Envelope bounds from Coulomb and oscillator tangents

(a) A particle in two dimensions has H = −∇² + V with V = −1/(r + 4) (ħ²/2m = 1). E(n, ℓ) is the level with n radial nodes and angular momentum ℓ. Enclose E(0, 0), E(0, 1) and E(1, 5).
(b) As in (a), with V = −2/(r + 4).
(c) As in (a), with V = −4/(r + 4).

Bounds are rounded outwards (lower ones down, upper ones up). Percentage gaps come from the rounded numbers as printed.

(a) Here V′ = 1/(r + 4)², and
  (r²V′)′ = 8r/(r + 4)³ ≥ 0
  (V′/r)′ = −(3r + 4)/(r²(r + 4)³) ≤ 0
So V is convex in −1/r and concave in r². It lies above each tangent A − Z/r, with levels A − Z²/(2n + 2ℓ + 1)², and below each tangent B + ω²r², with levels B + ω(4n + 2ℓ + 2).

E(0, 0). The best Coulomb contact solves r³V′ = 1/2, near r = 2.87. At r = 3, Z = r²V′ = 9/49 and A = V + rV′ = −4/49, so E ≥ −4/49 − (9/49)² = −277/2401 > −0.11537. For the oscillator r³V′ = 2 near 5.75. At r = 6, ω² = V′/(2r) = 1/1200 and B = V − rV′/2 = −13/100, so E ≤ −13/100 + 2√(1/1200) = √3/30 − 13/100 < −0.07226.

E(0, 1). The best Coulomb contact solves r³V′ = 9/2, near r = 9.24. At r = 9, Z = r²V′ = 81/169 and A = V + rV′ = −4/169, so E ≥ −4/169 − (27/169)² = −1405/28561 > −0.04920. For the oscillator r³V′ = 8 near 13.5. At r = 13, ω² = V′/(2r) = 1/7514 and B = V − rV′/2 = −47/578, so E ≤ −47/578 + 4√(1/7514) < −0.03516.

E(1, 5). The best Coulomb contact solves r³V′ = 169/2, near r = 92.0. At r = 92, Z = r²V′ = 529/576 and A = V + rV′ = −1/2304, so E ≥ −1/2304 − (529/7488)² > −0.00543. For the oscillator r³V′ = 128 near 136. At r = 136, ω² = V′/(2r) = 1/5331200 and B = V − rV′/2 = −13/1225, so E ≤ −13/1225 + 16√(1/5331200) < −0.00368.

The bounds, and their gap as a share of the state's kinetic energy, are
level | lower | upper | numerical (uncertified) | kinetic energy (uncertified) | gap
E(0, 0) | −0.11537 | −0.07226 | −0.091384 | 0.0281 | 153%
E(0, 1) | −0.04920 | −0.03516 | −0.044570 | 0.0236 | 59%
E(1, 5) | −0.00543 | −0.00368 | −0.005311 | 0.00480 | 36%

(b) Here V′ = 2/(r + 4)², and
  (r²V′)′ = 16r/(r + 4)³ ≥ 0
  (V′/r)′ = −2(3r + 4)/(r²(r + 4)³) ≤ 0
So V is convex in −1/r and concave in r².

E(0, 0). The best Coulomb contact solves r³V′ = 1/2, near r = 2.10. At r = 2, Z = r²V′ = 2/9 and A = V + rV′ = −2/9, so E ≥ −2/9 − (2/9)² = −22/81 > −0.2717. For the oscillator r³V′ = 2 near 4.00. At r = 4, ω² = V′/(2r) = 1/256 and B = V − rV′/2 = −5/16, so E ≤ −5/16 + 2√(1/256) = −3/16 = −0.1875.

E(0, 1). The best Coulomb contact solves r³V′ = 9/2, near r = 6.14. At r = 6, Z = r²V′ = 18/25 and A = V + rV′ = −2/25, so E ≥ −2/25 − (6/25)² = −86/625 = −0.1376. For the oscillator r³V′ = 8 near 8.59. At r = 9, ω² = V′/(2r) = 1/1521 and B = V − rV′/2 = −35/169, so E ≤ −35/169 + 4√(1/1521) = −53/507 < −0.1045.

E(1, 5). The best Coulomb contact solves r³V′ = 169/2, near r = 49.4. At r = 49, Z = r²V′ = 4802/2809 and A = V + rV′ = −8/2809, so E ≥ −8/2809 − (4802/36517)² > −0.0202. For the oscillator r³V′ = 128 near 71.4. At r = 71, ω² = V′/(2r) = 1/399375 and B = V − rV′/2 = −221/5625, so E ≤ −221/5625 + 16√(1/399375) < −0.0139.

The bounds, and their gap as a share of the state's kinetic energy, are
level | lower | upper | numerical (uncertified) | kinetic energy (uncertified) | gap
E(0, 0) | −0.2717 | −0.1875 | −0.22189 | 0.0562 | 150%
E(0, 1) | −0.1376 | −0.1045 | −0.12466 | 0.0547 | 61%
E(1, 5) | −0.0202 | −0.0139 | −0.01947 | 0.0164 | 38%

(c) Here V′ = 4/(r + 4)², and
  (r²V′)′ = 32r/(r + 4)³ ≥ 0
  (V′/r)′ = −4(3r + 4)/(r²(r + 4)³) ≤ 0
So V is convex in −1/r and concave in r².

E(0, 0). The best Coulomb contact solves r³V′ = 1/2, near r = 1.57. At r = 3/2, Z = r²V′ = 36/121 and A = V + rV′ = −64/121, so E ≥ −64/121 − (36/121)² = −9040/14641 > −0.618. For the oscillator r³V′ = 2 near 2.87. At r = 3, ω² = V′/(2r) = 2/147 and B = V − rV′/2 = −34/49, so E ≤ −34/49 + 2√(2/147) = 2√6/21 − 34/49 < −0.460.

E(0, 1). The best Coulomb contact solves r³V′ = 9/2, near r = 4.24. At r = 4, Z = r²V′ = 1 and A = V + rV′ = −1/4, so E ≥ −1/4 − (1/3)² = −13/36 > −0.362. For the oscillator r³V′ = 8 near 5.75. At r = 6, ω² = V′/(2r) = 1/300 and B = V − rV′/2 = −13/25, so E ≤ −13/25 + 4√(1/300) = 2√3/15 − 13/25 < −0.289.

E(1, 5). The best Coulomb contact solves r³V′ = 169/2, near r = 27.7. At r = 28, Z = r²V′ = 49/16 and A = V + rV′ = −1/64, so E ≥ −1/64 − (49/208)² = −3077/43264 > −0.072. For the oscillator r³V′ = 128 near 38.9. At r = 39, ω² = V′/(2r) = 2/72111 and B = V − rV′/2 = −250/1849, so E ≤ −250/1849 + 16√(2/72111) < −0.050.

The bounds, and their gap as a share of the state's kinetic energy, are
level | lower | upper | numerical (uncertified) | kinetic energy (uncertified) | gap
E(0, 0) | −0.618 | −0.460 | −0.5202 | 0.107 | 148%
E(0, 1) | −0.362 | −0.289 | −0.3284 | 0.118 | 62%
E(1, 5) | −0.072 | −0.050 | −0.0677 | 0.0511 | 43%